A particle in a polyiamond of 21 triangles

·· ·· ·· ·· ·· ·· ▲A
▼B ▲C ▼D ▲E ▼F ▲G ▼H
▲I ▼J ▲K ▼L ▲M ▼N ··
▼O ▲P ▼Q ▲R ▼S ▲T ▼U

These equilateral triangles of side 1 are joined along their common edges. Bound the lowest eigenvalue λ₁ of the continuum −∇² with hard walls. How much must be known about the higher levels?

Bounds are rounded outwards (lower ones down, upper ones up), and the tabulated levels μ are rounded down and Ritz values up. Gaps come from the printed bounds.

The area is 21√3/4, so Faber–Krahn gives λ₁ ≥ 1.998. Along the three lattice directions, chord lengths ℓ are at most (4, 4, 3) in R and S; (4, 3, 3) in C, D, E, M and Q; (3, 3, 3) in J, K and L. Each chord costs at least π²/ℓ², |∇ψ|² is 2/3 of the three squared derivatives' sum, and no triangle, listed or not, has a smaller Σ1/ℓ² than the first, so λ₁ ≥ (2π²/3)(1/16 + 1/16 + 1/9) ≥ 1.553.

Crouzeix–Raviart functions are linear on each triangle and match only at edge midpoints. Their lowest level μ obeys μu = 16u − 4s, where s sums u over the other edges of an edge's two triangles. By Collatz–Wielandt, the largest s/u for any positive u on the 24 inner edges bounds μ from below:

edge | u | s | s/u ≤
AH | 5 | 17 | 3.400
BC | 28 | 39 + 56 = 95 | 3.393
CD | 39 | 28 + 56 + 47 = 131 | 3.359
CJ | 56 | 28 + 39 + 45 + 78 = 190 | 3.393
DE | 47 | 39 + 44 + 77 = 160 | 3.405
EF | 44 | 47 + 77 + 26 = 150 | 3.410
EL | 77 | 47 + 44 + 91 + 81 = 263 | 3.416
FG | 26 | 44 + 17 + 27 = 88 | 3.385
GH | 17 | 5 + 26 + 27 = 58 | 3.412
GN | 27 | 26 + 17 + 49 = 92 | 3.408
IJ | 45 | 56 + 19 + 78 = 153 | 3.400
IO | 19 | 45 + 18 = 63 | 3.316
JK | 78 | 56 + 45 + 91 + 75 = 267 | 3.424
KL | 91 | 77 + 78 + 75 + 81 = 311 | 3.418
KQ | 75 | 78 + 91 + 41 + 46 = 256 | 3.414
LM | 81 | 77 + 91 + 49 + 59 = 276 | 3.408
MN | 49 | 27 + 81 + 59 = 167 | 3.409
MS | 59 | 81 + 49 + 40 + 32 = 202 | 3.424
OP | 18 | 19 + 41 = 60 | 3.334
PQ | 41 | 75 + 18 + 46 = 139 | 3.391
QR | 46 | 75 + 41 + 40 = 156 | 3.392
RS | 40 | 59 + 46 + 32 = 137 | 3.425
ST | 32 | 59 + 40 + 10 = 109 | 3.407
TU | 10 | 32 | 3.200

So μ ≥ 16 − 4×137/40 = 23/10, from RS. Liu's bound 1/λ₁ ≤ 1/μ + (0.1893h)² allows for what such functions miss on triangles of side h. With h = 1 it gives λ₁ ≥ 2.124. From above, take a continuous piecewise linear ψ with these values on the lattice with h = 1/2, where dots lie on the wall:

                             ·
                           ·   ·
 ·   ·   ·   ·   ·   ·   ·   1   ·
   ·   4   8  10   9   6   3   ·
     ·  11  16  17  13   6   ·
   ·   9  17  20  17   9   ·
 ·   5  12  17  16  11   ·   ·   ·
   ·   5   9  10   8   4   1   ·
     ·   ·   ·   ·   ·   ·   ·

With Σψ² = 3440 and Σψψ′ = 8664 over neighbouring pairs, λ₁ ≤ 32(10320 − 8664)/(10320 + 8664) ≤ 2.792. On finer meshes, the same two methods give:

h | edges | μ | lower | upper | gap/upper | time
1/2 | 111 | 2.5296 | 2.473 | 2.785 | 11% | 7 ms
1/4 | 474 | 2.586 | 2.571 | 2.668 | 3.6% | 10 ms
1/8 | 1956 | 2.606 | 2.602 | 2.634 | 1.2% | 40 ms
1/16 | 7944 | 2.613 | 2.612 | 2.624 | 0.46% | 0.3 s (also bounding λ₂ to λ₅)

The finest mesh also proves λ₂ ≥ ρ = 5.84. For a normalized trial state u of energy Λ < ρ and a field σ with div σ = −Λu, let η² = ∫|σ − ∇u|². Lehmann–Goerisch gives 1/λ₁ ≤ 1/Λ + ρη²/(Λ²(ρ − Λ)).

degree | triangles | η² | lower | upper Λ | gap/upper | time
2 | 84 | 0.017 | 2.599 | 2.6301 | 1.2% | 10 ms
4 | 84 | 0.0039 | 2.6130 | 2.62015 | 0.27% | 20 ms
2 | 152, graded | 0.0030 | 2.6150 | 2.6205 | 0.21% | 10 ms
4 | 220, graded | 1.9×10⁻⁵ | 2.617683 | 2.617718 | 0.0013% | 30 ms

Keep degree 4 without grading, whose lowest Ritz values are 2.6202, 5.865, 7.049 and 9.407. With n states, ρ must bound level n + 1 and exceed the n-th of these.

n | source of ρ | ρ | λ₁ ≥ | gap/2.6202
1 | two equal discs (Krahn–Szegő) | 3.99 | 2.608 | 0.47%
1 | h = 1/2 | 5.30 | 2.6124 | 0.30%
1 | h = 1/4 | 5.69 | 2.6129 | 0.28%
1 | h = 1/16 | 5.84 | 2.6130 | 0.27%
2 | h = 1/16 | 7.01 | 2.6139 | 0.24%
4 | h = 1/16 | 11.7 | 2.6151 | 0.19%